A strict-correlation bound on the ground state of three electrons hopping on 12 sites of a square lattice

A finite lattice model has three spin-polarized electrons, at most one per site. The sites are A (0,0), B (1,0), C (2,0), D (3,0), E (4,0), F (1,1), G (3,1), H (4,1), J (5,1), K (6,1), L (2,2), M (3,2):

  A B C D E
    F   G H J K
      L M

The gate-screened pair energy 120(1/r − 1/√(r² + 36)) is rounded to w = 100, 65, 41, 35, 24, 22, 20, 16, 13, 13, 9, 8, 6 at squared distances r² = 1, 2, 4, 5, 8, 9, 10, 13, 16, 17, 25, 26, 37. With n_i counting the particles on site i, the Hamiltonian is Ĥ = T + W, where W is the total repulsion and T hops with amplitude −t = −50 along the bonds AB, BC, BF, CD, DE, DG, EH, GH, GM, HJ, JK, LM. E₀ is its lowest eigenvalue.

Bounds are rounded outwards (lower ones down, upper ones up). Gaps come from the printed numbers.

The pair energies are
    B   C   D   E   F   G   H   J   K  L   M
A 100  41  22  13  65  20  13   8   6 24  16
B     100  41  22 100  35  20  13   8 35  24
C         100  41  65  65  35  20  13 41  35
D             100  35 100  65  35  20 35  41
E                  20  65 100  65  35 24  35
F                      41  22  13   9 65  35
G                         100  41  22 65 100
H                             100  41 35  65
J                                 100 20  35
K                                     13  20
L                                        100

Upper bounds. Without hopping, the best configuration (list of occupied sites) is AKM, with repulsion 6 + 16 + 20 = 42, so E₀ ≤ 42. A trial vector from diagonalizing 220 states gives E₀ ≤ −181.75, with ⟨n⟩ = A 0.26, B 0.48, C 0.13, D 0.21, E 0.12, F 0.15, G 0.28, H 0.19, J 0.41, K 0.46, L 0.09, M 0.22. Gaps are relative to the 223.75 that hopping gains.

Lower bounds. For any potential u, Ĥ = (T + Σ u_i n_i) + (W − Σ u_i n_i). The first part describes free fermions, and is at least the sum of its lowest filled levels, which are rounded down here. The second is classical, and is at least its minimum over the 220 configurations.
1. Take u = 0. The filled levels sum to −120.51 − 88.86 − 65.28 = −274.65. The classical minimum is 42, at AKM. So E₀ ≥ −232.65 (gap 23%).
2. Take the mean field of the trial occupations, Σ_{j≠i} w_ij ⟨n_j⟩, rounded and shifted: u = (12, 19, 68, 55, 56, 45, 62, 75, 37, 0, 32, 34). The filled levels sum to −67.71 − 56.55 − 37.16 = −161.42. The classical minimum is 89 − 155 = −66, at ACH (tied with CFH). So E₀ ≥ −227.42 (gap 20%).
3. Maximize over u, which is Kohn–Sham theory with the strictly correlated functional, and round: u = (0, 17, 37, 41, 33, 18, 45, 49, 21, 0, 20, 28). The filled levels sum to −83.68 − 68.86 − 45.40 = −197.94. The classical minimum is 89 − 86 = 3, at ACH (tied with 12 others). So E₀ ≥ −194.94 (gap 5.9%).

Before u is rounded, mixtures of the free ground states and of the classical minima share one density, A 0.24, B 0.47, C 0.16, D 0.23, E 0.15, F 0.15, G 0.27, H 0.23, J 0.42, K 0.41, L 0.09, M 0.20 (uncertified; rounding makes them total 3.02). The determinant of the filled levels is itself a trial state, with energy at most −179.3. The gap of 13.19 has two sources: the trial vector lies 1.87 above step 3's sum of levels and 11.32 above its classical minimum. Eight of the vector's likeliest configurations are
configuration | repulsion W | Σu | W − Σu above its minimum | probability
BGK | 35 + 8 + 22 = 65 | 62 | 0 | 0.066
BGJ | 35 + 13 + 41 = 89 | 83 | 3 | 0.058
BDK | 41 + 8 + 20 = 69 | 58 | 8 | 0.043
BJM | 13 + 24 + 35 = 72 | 66 | 3 | 0.042
BDJ | 41 + 13 + 35 = 89 | 79 | 7 | 0.041
BKM | 8 + 24 + 20 = 52 | 45 | 4 | 0.038
AGK | 20 + 6 + 22 = 48 | 45 | 0 | 0.034
BHK | 20 + 8 + 41 = 69 | 66 | 0 | 0.032

Changing the hopping, with u optimized anew and each gap relative to that hopping's gain:
t | E₀ ≥, with u = 0 | E₀ ≥, best u | E₀ ≤ | gap
2 | 31.0 | 39.238 | 39.433 | 7.6%
5 | 14.5 | 30.64 | 32.10 | 15%
20 | −67.9 | −36.95 | −29.39 | 11%
50 | −232.7 | −194.94 | −181.75 | 5.9%
200 | −1056.6 | −1012.37 | −994.40 | 1.7%